Ground-state bootstrap of a loop of three Josephson junctions

Superconducting islands 1 and 2 and the ground, 0, are joined by the junctions 1–0 (area 2), 1–2 (area 2) and 2–0 (area 0.5). A junction of the default area, 1, has capacitance C and Josephson energy 6, in units of e²/2C. A further capacitance C joins 1–2. H = 4nᵀc⁻¹n + V, where c is the capacitance matrix in units of C, nⱼ = −i ∂/∂φⱼ counts Cooper pairs, with no cut-off, and
  V = −12 cos φ₁ − 3 cos φ₂ − 12 cos(φ₁ − φ₂).
Bound the ground energy E₀ on both sides.

Bounds, including derived ones, are rounded outwards (lower ones down, upper ones up). Gaps and growth factors come from the printed numbers.

Here c = [5, −3; −3, 3.5], so the charging energy is (28n₁² + 48n₁n₂ + 40n₂²)/17. The ground state is invariant under (φ₁, φ₂) → (−φ₁, −φ₂). For an angle θ, write i[H, θ] = 2κm with [θ, m] = i, and V′ = i[m, V]. The stationarity of m sin tθ is the recursion 2κt⟨m cos tθ m⟩ = ⟨V′ sin tθ⟩ − ½κt³⟨cos tθ⟩. For instance, at t = 1:
  θ = φ₁: κ = 28/17, m = (7n₁ + 6n₂)/7, V′ = (84 sin φ₁ + 18 sin φ₂ + 12 sin(φ₁ − φ₂))/7
    ⟨m cos θ m⟩ = (714 − 98⟨cos φ₁⟩ + 102⟨cos φ₂⟩ − 714⟨cos 2φ₁⟩ − 153⟨cos(φ₁ + φ₂)⟩ + 153⟨cos(φ₁ − φ₂)⟩ − 102⟨cos(2φ₁ − φ₂)⟩)/392
  θ = φ₁ − φ₂: κ = 20/17, m = 0.2n₁ − 0.8n₂, V′ = 2.4 sin φ₁ − 2.4 sin φ₂ + 12 sin(φ₁ − φ₂)
    ⟨m cos θ m⟩ = 2.55 + 0.51⟨cos φ₁⟩ + 0.51⟨cos φ₂⟩ − 0.25⟨cos(φ₁ − φ₂)⟩ − 0.51⟨cos(2φ₁ − φ₂)⟩ − 0.51⟨cos(φ₁ − 2φ₂)⟩ − 2.55⟨cos(2φ₁ − 2φ₂)⟩
  θ = φ₂: κ = 40/17, m = 0.6n₁ + n₂, V′ = 7.2 sin φ₁ + 3 sin φ₂ − 4.8 sin(φ₁ − φ₂)
    ⟨m cos θ m⟩ = (255 + 408⟨cos φ₁⟩ − 200⟨cos φ₂⟩ − 612⟨cos(φ₁ + φ₂)⟩ + 612⟨cos(φ₁ − φ₂)⟩ − 255⟨cos 2φ₂⟩ − 408⟨cos(φ₁ − 2φ₂)⟩)/800

For a real periodic F, H is the local energy ε = (H exp F)/exp F plus a positive form in the operators ∂ⱼ − ∂ⱼF. Take
  F = 1.7 cos φ₁ + 0.4 cos φ₂ + 2 cos(φ₁ − φ₂)
  ∂₁F = −1.7 sin φ₁ − 2 sin(φ₁ − φ₂)
  ∂₂F = −0.4 sin φ₂ + 2 sin(φ₁ − φ₂)
  ε = (−4183 − 8460 cos φ₁ − 2430 cos φ₂ + 2023 cos 2φ₁ + 816 cos(φ₁ + φ₂) − 9016 cos(φ₁ − φ₂) + 160 cos 2φ₂ + 680 cos(2φ₁ − φ₂) + 640 cos(φ₁ − 2φ₂) + 2000 cos(2φ₁ − 2φ₂))/850
A sum of squares proves ε ≥ −21.21, so E₀ ≥ −21.21. With more harmonics,
  F = 2.13 cos φ₁ + 0.46 cos φ₂ − 0.1 cos 2φ₁ − 0.03 cos(φ₁ + φ₂) + 2.57 cos(φ₁ − φ₂) − 0.14 cos(2φ₁ − 2φ₂)
  ε = (−675969 − 752320 cos φ₁ − 255868 cos φ₂ + 266209 cos 2φ₁ + 110456 cos(φ₁ + φ₂) − 810176 cos(φ₁ − φ₂) + 15414 cos 2φ₂ − 59640 cos 3φ₁ − 27654 cos(2φ₁ + φ₂) + 130826 cos(2φ₁ − φ₂) − 4416 cos(φ₁ + 2φ₂) + 106504 cos(φ₁ − 2φ₂) + 2800 cos 4φ₁ + 1560 cos(3φ₁ + φ₂) − 10784 cos(3φ₁ − φ₂) + 261 cos(2φ₁ + 2φ₂) + 274245 cos(2φ₁ − 2φ₂) + 504 cos(φ₁ − 3φ₂) − 11928 cos(3φ₁ − 2φ₂) − 10304 cos(2φ₁ − 3φ₂) + 1120 cos(4φ₁ − 2φ₂) − 71960 cos(3φ₁ − 3φ₂) + 3920 cos(4φ₁ − 4φ₂))/85000
Now ε ≥ −20.96, so E₀ ≥ −20.96.

At level L, an operator O combines products of up to L of V's exponentials, and of up to L − 1 with one nⱼ. Every state has ⟨O†O⟩ ≥ 0, and the ground state is stationary and has ⟨O†[H, O]⟩ ≥ 0 too. The least and greatest ⟨H⟩ that they allow bound E₀, by exactly checked semidefinite duals. The gap is from the lower bound to the best trial energy, relative to the zero-point energy, E₀ − min V ≈ 6.17.

L | operators | lower, from ⟨O†O⟩ alone | lower | upper | gap | seconds
1 | 9 | −21.16 | −21.13 | none | 0.049 | 0.08
2 | 33 | −20.8347 | −20.8285 | −20.21 | 2.4×10⁻⁴ | 0.4
3 | 75 | −20.82763 | −20.827073 | −20.8183 | 4.9×10⁻⁶ | 4

Trial states give E₀ ≤ −18.77 (a product state) and E₀ ≤ −20.827043 (all |nⱼ| ≤ 15). With constraints left out at level 2:

restriction | lower | distance from the best trial energy grows by
no exponential multiplies an nⱼ | −20.866 | ×27
only multiples of one term's angle | −20.8286 | ×1.1
no product of two exponentials | −20.840 | ×8.9
no new operator uses φ₁ | −20.8321 | ×3.5
no new operator uses φ₁ − φ₂ | −20.8318 | ×3.3

The constraints bound other means too. The last two columns are uncertified.

mean of | certified at level 2, with ⟨H⟩ ≤ the trial energy | an optimum of ⟨O†O⟩ ≥ 0 at level 1 | product state
cos φ₁ | [0.87974, 0.88000] | 0.88 | 0.90
cos(φ₁ − φ₂) | [0.89813, 0.89833] | 0.90 | 0.77
cos φ₂ | [0.82396, 0.82425] | 0.82 | 0.85
n₁² | [1.8180, 1.8199] | 1.64 | 1.23
n₁n₂ | [−1.0074, −1.0060] | −0.92 | 0 within 10⁻⁴
n₂² | [1.2018, 1.2033] | 1.08 | 0.79

O = −0.1 sin φ₁ + 0.1 sin φ₂ − sin(φ₁ − φ₂) has zero mean, ⟨O[H, O]⟩ ≤ 1.16 and ⟨O²⟩ ≥ 0.207, so E₁ − E₀ ≤ 5.604 (diagonalization gives 5.474). With a flux phase of π/2 on junction 1–2 instead, level 2 and a trial state put E₀ in [−18.9177, −18.9162], higher by at least 1.90. With a flux phase of π on junction 1–2 instead, level 2 and a trial state put E₀ in [−16.1138, −16.1112], higher by at least 4.71. The harmonic approximation min V + ½Σω, with min V ≈ −27 and ω ≈ 5.82, 6.93, gives −20.625, which is provably too high.